Ground-state bootstrap of two planar rotors with nematic coupling

The angles φⱼ have period 2π, and nⱼ = −i ∂/∂φⱼ has no cut-off. H = 0.5n₁² + n₂² + V, with
  V = −cos 2φ₁ + 3 cos(φ₁ − φ₂) − cos 2φ₂ − 6 cos(2φ₁ − 2φ₂).
Bound the ground energy E₀ on both sides.

Bounds are rounded outwards (lower ones down, upper ones up). Gaps and growth factors come from the printed numbers.

The ground state is invariant under (φ₁, φ₂) → (−φ₁, −φ₂) and (φ₁, φ₂) → (φ₁ + π, φ₂ + π). For an angle θ, write i[H, θ] = 2κm with [θ, m] = i, and V′ = i[m, V]. The stationarity of m sin tθ is the recursion 2κt⟨m cos tθ m⟩ = ⟨V′ sin tθ⟩ − ½κt³⟨cos tθ⟩. For instance, at t = 1:
  θ = 2φ₁: κ = 2, m = 0.5n₁, V′ = sin 2φ₁ − 1.5 sin(φ₁ − φ₂) + 6 sin(2φ₁ − 2φ₂)
    ⟨m cos θ m⟩ = (2 − 4⟨cos 2φ₁⟩ − 3⟨cos(φ₁ + φ₂)⟩ + 12⟨cos 2φ₂⟩ − 2⟨cos 4φ₁⟩ + 3⟨cos(3φ₁ − φ₂)⟩ − 12⟨cos(4φ₁ − 2φ₂)⟩)/16
  θ = 2φ₁ − 2φ₂: κ = 6, m = (n₁ − 2n₂)/6, V′ = (2 sin 2φ₁ − 9 sin(φ₁ − φ₂) − 4 sin 2φ₂ + 36 sin(2φ₁ − 2φ₂))/6
    ⟨m cos θ m⟩ = (36 + 4⟨cos 2φ₁⟩ − 9⟨cos(φ₁ − φ₂)⟩ + 2⟨cos 2φ₂⟩ − 36⟨cos(2φ₁ − 2φ₂)⟩ − 2⟨cos(4φ₁ − 2φ₂)⟩ + 9⟨cos(3φ₁ − 3φ₂)⟩ − 4⟨cos(2φ₁ − 4φ₂)⟩ − 36⟨cos(4φ₁ − 4φ₂)⟩)/144
  θ = φ₁ − φ₂: κ = 1.5, m = (n₁ − 2n₂)/3, V′ = (2 sin 2φ₁ − 9 sin(φ₁ − φ₂) − 4 sin 2φ₂ + 36 sin(2φ₁ − 2φ₂))/3
    ⟨m cos θ m⟩ = (−18 + 12⟨cos(φ₁ + φ₂)⟩ + 63⟨cos(φ₁ − φ₂)⟩ − 4⟨cos(3φ₁ − φ₂)⟩ + 18⟨cos(2φ₁ − 2φ₂)⟩ − 8⟨cos(φ₁ − 3φ₂)⟩ − 72⟨cos(3φ₁ − 3φ₂)⟩)/36

For a real periodic F, H is the local energy ε = (H exp F)/exp F plus a positive form in the operators ∂ⱼ − ∂ⱼF. Take
  F = 0.4 cos 2φ₁ − 2 cos(φ₁ − φ₂) + 0.2 cos 2φ₂ + 0.1 cos(2φ₁ − 2φ₂)
  ∂₁F = −0.8 sin 2φ₁ + 2 sin(φ₁ − φ₂) − 0.2 sin(2φ₁ − 2φ₂)
  ∂₂F = −2 sin(φ₁ − φ₂) − 0.4 sin 2φ₂ + 0.2 sin(2φ₁ − 2φ₂)
  ε = −3.27 − 0.28 cos 2φ₁ + 1.6 cos(φ₁ + φ₂) + 0.6 cos(φ₁ − φ₂) − 0.28 cos 2φ₂ + 0.16 cos 4φ₁ − 0.8 cos(3φ₁ − φ₂) − 2.4 cos(2φ₁ − 2φ₂) − 0.8 cos(φ₁ − 3φ₂) + 0.08 cos 4φ₂ + 0.08 cos(4φ₁ − 2φ₂) − 0.6 cos(3φ₁ − 3φ₂) + 0.08 cos(2φ₁ − 4φ₂) + 0.03 cos(4φ₁ − 4φ₂)
A sum of squares proves ε ≥ −6.28, so E₀ ≥ −6.28. With more harmonics,
  F = 0.39 cos 2φ₁ − 0.23 cos(φ₁ + φ₂) − 2.24 cos(φ₁ − φ₂) + 0.18 cos 2φ₂ + 0.06 cos(3φ₁ − φ₂) + 0.13 cos(2φ₁ − 2φ₂) + 0.05 cos(φ₁ − 3φ₂)
  ε = −4.09225 − 0.2352 cos 2φ₁ + 1.2505 cos(φ₁ + φ₂) + 0.5619 cos(φ₁ − φ₂) + 0.2682 cos 2φ₂ + 0.1452 cos 4φ₁ − 0.1113 cos(3φ₁ + φ₂) − 0.5137 cos(3φ₁ − φ₂) + 0.026175 cos(2φ₁ + 2φ₂) − 1.42115 cos(2φ₁ − 2φ₂) − 0.1023 cos(φ₁ + 3φ₂) − 0.3613 cos(φ₁ − 3φ₂) + 0.03605 cos 4φ₂ + 0.0702 cos(5φ₁ − φ₂) − 0.2346 cos(4φ₁ − 2φ₂) − 0.8325 cos(3φ₁ − 3φ₂) − 0.2984 cos(2φ₁ − 4φ₂) + 0.054 cos(φ₁ − 5φ₂) + 0.0099 cos(6φ₁ − 2φ₂) + 0.039 cos(5φ₁ − 3φ₂) + 0.0642 cos(4φ₁ − 4φ₂) + 0.0455 cos(3φ₁ − 5φ₂) + 0.011875 cos(2φ₁ − 6φ₂)
Now ε ≥ −5.92, so E₀ ≥ −5.92.

At level L, an operator O combines products of up to L of V's exponentials, and of up to L − 1 with one nⱼ. Every state has ⟨O†O⟩ ≥ 0, and the ground state is stationary and has ⟨O†[H, O]⟩ ≥ 0 too. The least and greatest ⟨H⟩ that they allow bound E₀, by exactly checked semidefinite duals. The gap is from the lower bound to the best trial energy, relative to the zero-point energy, E₀ − min V ≈ 5.32.

L | operators | lower, from ⟨O†O⟩ alone | lower | upper | gap | seconds
1 | 11 | −5.99 | −5.89 | none | 0.039 | 0.07
2 | 47 | −5.697 | −5.6831 | 0.06 | 2.8×10⁻⁴ | 0.8

Trial states give E₀ ≤ −4.95 (a product state) and E₀ ≤ −5.6816 (all |nⱼ| ≤ 15). With constraints left out at level 2:

restriction | lower | distance from the best trial energy grows by
no exponential multiplies an nⱼ | −5.712 | ×20
⟨O†[H, O]⟩ ≥ 0 only at level 1, stationarity kept | −5.696 | ×9.6
no product of two exponentials | −5.705 | ×16
no new operator uses 2φ₁ − 2φ₂ | −5.6843 | ×1.8
no new operator uses 2φ₂ | −5.6891 | ×5.0

The constraints bound other means too. The last two columns are uncertified.

mean of | certified at level 2, with ⟨H⟩ ≤ the trial energy | an optimum of ⟨O†O⟩ ≥ 0 at level 1 | product state
cos(2φ₁ − 2φ₂) | [0.67996, 0.68083] | 0.71 | 0.58
cos(φ₁ − φ₂) | [−0.9072, −0.9058] | −0.78 | −0.87
cos 2φ₁ | [0.640, 0.660] | 0.67 | 0.80
cos 2φ₂ | [0.576, 0.593] | 0.62 | 0.72
n₁² | [1.783, 1.833] | 1.46 | 2.21
n₁n₂ | [−1.007, −0.982] | −0.85 | 0 within 10⁻⁴
n₂² | [1.445, 1.461] | 1.19 | 1.55

Second-order perturbation theory gives −6.375, which is provably too low. The harmonic approximation min V + ½Σω, with min V ≈ −11 and ω ≈ 2.30, 9.37, gives −5.165, which is provably too high.